Two-electron density-matrix bounds for the propargyl radical (H₂CCCH), (9e, 9o)

The model geometry is planar C2v, with these bond lengths in Å: C1–C2 1.37; C2–C3 1.23; C1–H1, C1–H2 1.09; C3–H3 1.07. Angles: C1–C2–C3 180°, C2–C3–H3 180°, H1–C1–C2 121°. H is the Coulomb Hamiltonian of 9 electrons in the 9 natural orbitals of a ²B₁ CASSCF/def2-SVP solution, with 6 inner orbitals (5 a₁, 1 b₂) kept full. This finite model is defined by its integrals in double precision, and its lower bounds say nothing about the continuum.

Orbitals (C2v labels; main atomic weights):
1 (a₁): σ(C–C); C2 2s 44%, C1 2p 25%
2 (a₁): σ(C–C); C2 2p 53%, C3 2p 17%
3 (b₂): in-plane π(C2–C3); C3 2p 51%, C2 2p 48%
4 (b₁): π(C–C); C2 2p 50%, C3 2p 35%
5 (b₁): nonbonding π; C1 2p 70%, C3 2p 29%
6 (b₁): π*(C–C); C2 2p 50%, C3 2p 36%
7 (b₂): in-plane π*(C2–C3); C2 2p 49%, C3 2p 48%
8 (a₁): σ*(C–C); C2 2s 51%, C3 2s 19%
9 (a₁): σ*(C–C); C2 2p 41%, C3 2s 20%, C1 2p 16%

The determinant Φ with occupations |222210000⟩ and unpaired spins up lies at −115.1443 hartree. E is H's lowest doublet eigenvalue, in millihartree (mEh) from there, and −E will be called the correlation energy. How closely does each positivity condition bound E, and what does it forbid?

Energy bounds are rounded outwards (lower ones down, upper ones up). The gaps and percentages that follow come from the printed numbers, and are rounded down where marked ≥.

⟨H⟩ is linear in the one- and two-electron density matrices (the moments), so its minimum under conditions that every state obeys is a lower bound, here certified in interval arithmetic. The minimizing moments are called the optimum. With annihilators a, occupations n = a†a and their total N, ⟨B†B⟩ ≥ 0 for any linear combination B of monomials aa (D), a†a† (Q) or a†a (G). For aaa (T1) or a†aa (T2), the three-electron terms cancel in ⟨B†B + BB†⟩ ≥ 0. With S_z = S = 1/2, the sum rules are ⟨X(N↑ − 5)⟩ = ⟨X(N↓ − 4)⟩ = ⟨XS₊⟩ = 0 for X = 1 or a†a. They fix 10 ↑↑, 20 ↑↓ and 6 ↓↓ electron pairs, and 6, 20 and 10 hole pairs. The 1,367 distinct moments fill blocks of these sizes.
operators | A₁ | A₂ | B₁ | B₂
D, Q, ΔS_z = 0 | 29 | 12 | 24 | 16
D, Q, ΔS_z = ±1 | 10 | 6 | 12 | 8
G, ΔS_z = 0 | 58 | 24 | 48 | 32
G, ΔS_z = ±1 | 29 | 12 | 24 | 16
T1, ΔS_z = ±1/2 | 92 | 72 | 90 | 70
T1, ΔS_z = ±3/2 | 20 | 24 | 22 | 18
T2, ΔS_z = ±1/2 | 312 | 216 | 297 | 228
T2, ΔS_z = ±3/2 | 92 | 72 | 90 | 70

H couples Φ by V = 98 mEh to a function with occupations |222111000⟩ that lies Δ = 549 above it, so those two alone reach about Δ/2 − √(V² + Δ²/4) = −17. Full CI (2,252 ²B₁ functions) gives a state Ψ with the leading weights |222210000⟩ 0.905, |222111000⟩ 0.021, |220210200⟩ 0.016, |221111100⟩ 0.011, |222012000⟩ 0.0084, |122111010⟩ 0.0036 and occupations 1.983, 1.981, 1.936, 1.932, 1.002, 0.066, 0.064, 0.024, 0.012. Ψ proves E ≤ −136.378 and is numerically exact, so a lower bound's gap to that is its own slack. Among cheaper upper bounds, CISD (129 functions) gives −126.2, CISDT (553 functions) gives −129.6 and CISDTQ (1,317 functions) gives −136.13, with excitations counted by orbital occupations.

In the ladder, Pauli caps each spin orbital at one electron. An eigenvalue is the least value of a condition's mean square over B with coefficients of norm 1, and the last column has those below −10⁻⁵ of the next two conditions, at each optimum.
conditions | E ≥ | gap | gap over −E | seconds | eigenvalues
D | −6799 | 6662.622 | 4885% | 2.8 | Q −3.5, G −16
D+Pauli | −4128 | 3991.622 | 2927% | 1.9 | Q −1.0, G −6.5
DQ | −841 | 704.622 | 517% | 1.2 | G −1.7, T1 −0.38
DG | −161.6 | 25.222 | 18% | 2.1 | Q −0.037, T1 −0.036
DQG | −156.5 | 20.122 | 15% | 2.3 | T1 −0.0087, T2 −0.014
DQG+T1 | −144.34 | 7.962 | 5.8% | 4.7 | T2 −0.0035
DQG+T2 | −137.362 | 0.984 | 0.72% | 32 | T1 −0.00002
DQG+T1+T2 | −137.362 | 0.984 | 0.72% | 30 | –

D alone lets orbital 2 [σ(C–C)] hold 4.37 electrons, and Pauli closes 40% of the D gap.

The D+Pauli optimum violates Q, for example on orbitals 1, 2 [σ(C–C)]. For B = a†₁↓a†₂↓, B†B = (1−n₁↓)(1−n₂↓) = 1 − n₁↓ − n₂↓ + n₁↓n₂↓ has the rounded mean 0.000 in Ψ, but −0.937 in that optimum. In all, Q closes 82% of the D+Pauli gap. Imposing this inequality alone gives E ≥ −4101, or 0.8% of the gain from Q. All of Q on these 2 orbitals gives E ≥ −3468, or 20% of that gain.

The DQ optimum violates G, for example on orbitals 1 [σ(C–C)], 5 [nonbonding π] and 8 [σ*(C–C)]. Take B₁ = a†₈↑a₅↓ and B₂ = a†₁↑a₅↓.
rounded mean of | Ψ | DQ
B₁†B₁ = n₅↓(1−n₈↑) = n₅↓ − n₅↓n₈↑ | 0.021 | 0.120
B₂†B₂ = (1−n₁↑)n₅↓ = n₅↓ − n₁↑n₅↓ | 0.000 | −0.027
B₁†B₂ = −n₅↓a†₁↑a₈↑ | 0.000 | −0.185
The last column's −0.027 for B₂ is already impossible, and the cross term makes it worse. For B = B₁ + B₂, ⟨B†B⟩ = 0.120 − 0.027 − 2×0.185 = −0.277, against 0.021 in Ψ. In all, G closes 97% of the DQ gap. Imposing this 2×2 block alone gains next to nothing. All of G on these 3 orbitals gives E ≥ −835, or 0.9% of the gain from G.

The DG optimum violates Q, for example on orbitals 3 [in-plane π(C2–C3)] and 7 [in-plane π*(C2–C3)]. Take B₁ = a†₇↑a†₇↓ and B₂ = a†₃↑a†₃↓.
rounded mean of | Ψ | DG
B₁†B₁ = (1−n₇↑)(1−n₇↓) = 1 − n₇↑ − n₇↓ + n₇↑n₇↓ | 0.955 | 0.951
B₂†B₂ = (1−n₃↑)(1−n₃↓) = 1 − n₃↑ − n₃↓ + n₃↑n₃↓ | 0.019 | 0.015
B₁†B₂ = a₇↓a₇↑a†₃↑a†₃↓ = a†₃↑a†₃↓a₇↓a₇↑ | −0.131 | −0.141
In the last column the cross term's size exceeds the Cauchy–Schwarz limit √(0.951×0.015) = 0.119. For B = B₁ + 6B₂, ⟨B†B⟩ = 0.951 + 36×0.015 − 12×0.141 = −0.201, against 0.067 in Ψ. In all, Q closes 20% of the DG gap. Imposing this 2×2 block alone gains next to nothing. All of Q on these 2 orbitals gains next to nothing.

The DQG optimum violates T1, for example on orbitals 2 [σ(C–C)] and 8, 9 [σ*(C–C)]. For B = a₉↓a₈↓a₂↓ (braces are anticommutators), {B†, B} = n₂↓n₈↓n₉↓ + (1−n₂↓)(1−n₈↓)(1−n₉↓) = 1 − n₂↓ − n₈↓ − n₉↓ + n₂↓n₈↓ + n₂↓n₉↓ + n₈↓n₉↓ has the mean 0.001 in Ψ, but −0.003 in that optimum. In all, T1 closes 60% of the DQG gap. Imposing this inequality alone gives E ≥ −156.25, or 2.1% of the gain from T1. All of T1 on these 3 orbitals gives E ≥ −156.06, or 3.6% of that gain.

The DQG optimum violates T2, for example on orbitals 1 [σ(C–C)], 5 [nonbonding π] and 6 [π*(C–C)]. Take B₁ = a†₆↓a₅↑a₁↓ and B₂ = a†₁↑a₆↑a₅↑.
rounded mean of | Ψ | DQG
{B₁†, B₁} = n₁↓n₅↑(1−n₆↓) + (1−n₁↓)(1−n₅↑)n₆↓ = n₆↓ + n₁↓n₅↑ − n₁↓n₆↓ − n₅↑n₆↓ | 0.9499 | 0.9471
{B₂†, B₂} = (1−n₁↑)n₅↑n₆↑ + n₁↑(1−n₅↑)(1−n₆↑) | 0.0034 | −0.0004
{B₁†, B₂} = −[n₅↑ + (1−n₅↑)]a†₁↑a†₁↓a₆↓a₆↑ = −a†₁↑a†₁↓a₆↓a₆↑ | 0.0161 | 0.0434
The last column's −0.0004 for B₂ is already impossible, and the cross term makes it worse. For B = B₁ − 13B₂, ⟨B†B + BB†⟩ = 0.9471 − 169×0.0004 − 26×0.0434 = −0.2489, against 1.1059 in Ψ. In all, T2 closes 95% of the DQG gap. Imposing this 2×2 block alone gains next to nothing. All of T2 on these 3 orbitals gains next to nothing.

The DQG+T1 optimum violates T2, for example on orbitals 1 [σ(C–C)], 3 [in-plane π(C2–C3)], 4 [π(C–C)], 5 [nonbonding π], 6 [π*(C–C)] and 7 [in-plane π*(C2–C3)]. Take B₁ = a†₅↓a₅↑a₄↑, B₂ = a†₃↓a₇↑a₄↑, B₃ = a†₄↓a₆↑a₄↑ and B₄ = a†₁↓a₆↑a₁↑, with {B₁†, B₄} = {B₂†, B₄} = 0.
rounded mean of | Ψ | DQG+T1
{B₁†, B₁} = n₄↑n₅↑(1−n₅↓) + (1−n₄↑)(1−n₅↑)n₅↓ = n₅↓ + n₄↑n₅↑ − n₄↑n₅↓ − n₅↑n₅↓ | 0.949919 | 0.945417
{B₂†, B₂} = (1−n₃↓)n₄↑n₇↑ + n₃↓(1−n₄↑)(1−n₇↑) | 0.035397 | 0.039073
{B₃†, B₃} = n₄↑(1−n₄↓)n₆↑ + (1−n₄↑)n₄↓(1−n₆↑) | 0.018700 | 0.019091
{B₄†, B₄} = n₁↑(1−n₁↓)n₆↑ + (1−n₁↑)n₁↓(1−n₆↑) | 0.006286 | 0.006602
{B₁†, B₂} = −[n₄↑ + (1−n₄↑)]a†₃↓a†₅↑a₇↑a₅↓ = −a†₃↓a†₅↑a₇↑a₅↓ | −0.029983 | −0.023493
{B₁†, B₃} = −[n₄↑ + (1−n₄↑)]a†₄↓a†₅↑a₆↑a₅↓ = −a†₄↓a†₅↑a₆↑a₅↓ | 0.117927 | 0.123338
{B₂†, B₃} = −[n₄↑ + (1−n₄↑)]a†₄↓a†₇↑a₆↑a₃↓ = −a†₄↓a†₇↑a₆↑a₃↓ | −0.010933 | −0.012678
{B₃†, B₄} = [n₆↑ + (1−n₆↑)]a†₁↓a†₄↑a₄↓a₁↑ = a†₁↓a†₄↑a₄↓a₁↑ | −0.001736 | −0.002025
For B = 2B₁ − 4B₂ − 16B₃ − 5B₄, the last column gives ⟨B†B + BB†⟩ = 4×0.945417 + 16×0.039073 + 256×0.019091 + 25×0.006602 + 16×0.023493 − 64×0.123338 − 128×0.012678 − 160×0.002025 = −0.005346, against 0.565594 in Ψ. In all, T2 closes 88% of the DQG+T1 gap. Imposing this 4×4 block alone gains next to nothing. All of T2 on these 6 orbitals gives E ≥ −144.13, or 3.0% of the gain from T2.

The optima's moments, here and above, are uncertified. In this selection, n with no arrow counts both spins, and S is an orbital's spin.
rounded mean of | Ψ | DQG+T1+T2 | DQG+T1 | DQG | DQ
n₁ | 1.983 | 1.983 | 1.981 | 1.976 | 1.695
n₂ | 1.981 | 1.981 | 1.978 | 1.978 | 1.604
n₃ | 1.936 | 1.934 | 1.925 | 1.920 | 1.574
n₄ | 1.932 | 1.931 | 1.927 | 1.921 | 1.587
n₅ | 1.002 | 1.002 | 1.006 | 1.008 | 1.027
n₆ | 0.066 | 0.067 | 0.070 | 0.074 | 0.396
n₇ | 0.064 | 0.066 | 0.072 | 0.079 | 0.422
n₈ | 0.024 | 0.024 | 0.028 | 0.029 | 0.405
n₉ | 0.012 | 0.013 | 0.013 | 0.016 | 0.290
a†₇↑a†₇↓a₃↓a₃↑ | −0.131 | −0.132 | −0.132 | −0.132 | −0.455
a†₆↑a†₆↓a₄↓a₄↑ | −0.093 | −0.093 | −0.094 | −0.096 | −0.324
a†₈↑a†₈↓a₁↓a₁↑ | −0.033 | −0.033 | −0.029 | −0.023 | −0.012
S₃·S₇ | −0.013 | −0.012 | −0.013 | −0.013 | 0.058
S₅·S₆ | −0.011 | −0.011 | −0.013 | −0.015 | −0.009

So −137.362 ≤ E ≤ −136.378. CISD provably holds at least 126.2/156.5 ≥ 80.6% of the correlation energy by DQG, and 126.2/137.362 ≥ 91.8% by DQG+T1+T2.